Matching powers in a factorization for a decic potential in three dimensions

(a) A particle in three dimensions has H = −∇² + V with V = 4r¹⁰ + 6r⁸ − 23r⁶/4 − 47r⁴/2 − 13r²/2 (ħ²/2m = 1). E₀ is its lowest energy with angular momentum ℓ = 1. Choose the factorization so as to cancel as much of V as possible. Does it give E₀ exactly?
(b) As in (a), with V = 4r¹⁰ + 6r⁸ − 23r⁶/4 − 55r⁴/2 − 19r²/2 and ℓ = 2.

Bounds are rounded outwards (lower ones down, upper ones up). Gaps and percentages come from the rounded numbers as printed.

(a) Writing ψ = rYf(r), with Y a spherical harmonic, makes f a radial function in 5 dimensions, with ∇²f = f″ + 4f′/r and weight r⁴.

For real W(r), integrating ‖f′ + Wf‖² by parts gives H = A†A + U, with A = d/dr + W and U = V + div W − W², where div W = W′ + 4W/r (it is enough to treat f that vanish near r = 0). As A†A ≥ 0, E₀ ≥ inf U, and a number lies under U if the difference can be written with no negative term. Take W = ar⁵ + br³ + kr, and cancel the coefficients in U of
  r¹⁰: 4 − a² = 0, take a = 2
  r⁸: 6 − 2ab = 6 − 4b = 0, so b = 3/2
  r⁶: −2ak − b² − 23/4 = −4k − 8 = 0, so k = −2

With W = 2r⁵ + 3r³/2 − 2r,
  div W = 18r⁴ + 21r²/2 − 10 and W² = 4r¹⁰ + 6r⁸ − 23r⁶/4 − 6r⁴ + 4r²
  U = r⁴/2 − 10
  U + 10 = r⁴/2 ≥ 0
so E₀ ≥ −10, though not with equality, as U isn't constant.

Upper bound. The mean energy of any trial state is at least E₀. Take f = φ = r^(15/2) e^(−5r²), so that f′/φ = 15/(2r) − 10r. Averaging over the normalized φ², ⟨rⁿ⁺²⟩/⟨rⁿ⟩ = (n + 20)/20, so ⟨1/r²⟩ = 10/9, ⟨r²⟩ = 1, ⟨r⁴⟩ = 11/10, ⟨r⁶⟩ = 33/25, ⟨r⁸⟩ = 429/250 and ⟨r¹⁰⟩ = 3003/1250. Then
  kinetic = ⟨100r² − 150 + 225/(4r²)⟩ = 100 − 150 + 125/2 = 25/2
  potential = ⟨4r¹⁰ + 6r⁸ − 23r⁶/4 − 47r⁴/2 − 13r²/2⟩ = 6006/625 + 1287/125 − 759/100 − 517/20 − 13/2 = −25043/1250
and E₀ ≤ 25/2 − 25043/1250 = −4709/625 < −7.53.

So −10.00 ≤ E₀ ≤ −7.53, a gap of 12% of the height above the bottom of the well (19.8). Numerically (uncertified) E₀ ≈ −9.435. On the same scale the lower bound misses it by 2.9%, and the upper by 9.6%.

(b) Writing ψ = r²Yf(r), with Y a spherical harmonic, makes f a radial function in 7 dimensions, with ∇²f = f″ + 6f′/r and weight r⁶.

For real W(r), integrating ‖f′ + Wf‖² by parts gives H = A†A + U, with A = d/dr + W and U = V + div W − W², where div W = W′ + 6W/r (it is enough to treat f that vanish near r = 0). Take W = ar⁵ + br³ + kr, and cancel the coefficients in U of
  r¹⁰: 4 − a² = 0, take a = 2
  r⁸: 6 − 2ab = 6 − 4b = 0, so b = 3/2
  r⁶: −2ak − b² − 23/4 = −4k − 8 = 0, so k = −2

With W = 2r⁵ + 3r³/2 − 2r,
  div W = 22r⁴ + 27r²/2 − 14 and W² = 4r¹⁰ + 6r⁸ − 23r⁶/4 − 6r⁴ + 4r²
  U = r⁴/2 − 14
  U + 14 = r⁴/2 ≥ 0
so E₀ ≥ −14, though not with equality, as U isn't constant.

Upper bound. Take f = φ = r¹⁰ e^(−6r²), so that f′/φ = 10/r − 12r. Averaging over the normalized φ², ⟨rⁿ⁺²⟩/⟨rⁿ⟩ = (n + 27)/24, so ⟨1/r²⟩ = 24/25, ⟨r²⟩ = 9/8, ⟨r⁴⟩ = 87/64, ⟨r⁶⟩ = 899/512, ⟨r⁸⟩ = 9889/4096 and ⟨r¹⁰⟩ = 346115/98304. Then
  kinetic = ⟨144r² − 240 + 100/r²⟩ = 162 − 240 + 96 = 18
  potential = ⟨4r¹⁰ + 6r⁸ − 23r⁶/4 − 55r⁴/2 − 19r²/2⟩ = 346115/24576 + 29667/2048 − 20677/2048 − 4785/128 − 171/16 = −727381/24576
and E₀ ≤ 18 − 727381/24576 < −11.59.

So −14.00 ≤ E₀ ≤ −11.59, a gap of 9.2% of the height above the bottom of the well (26.2). Numerically (uncertified) E₀ ≈ −13.307. On the same scale the lower bound misses it by 2.6%, and the upper by 6.6%.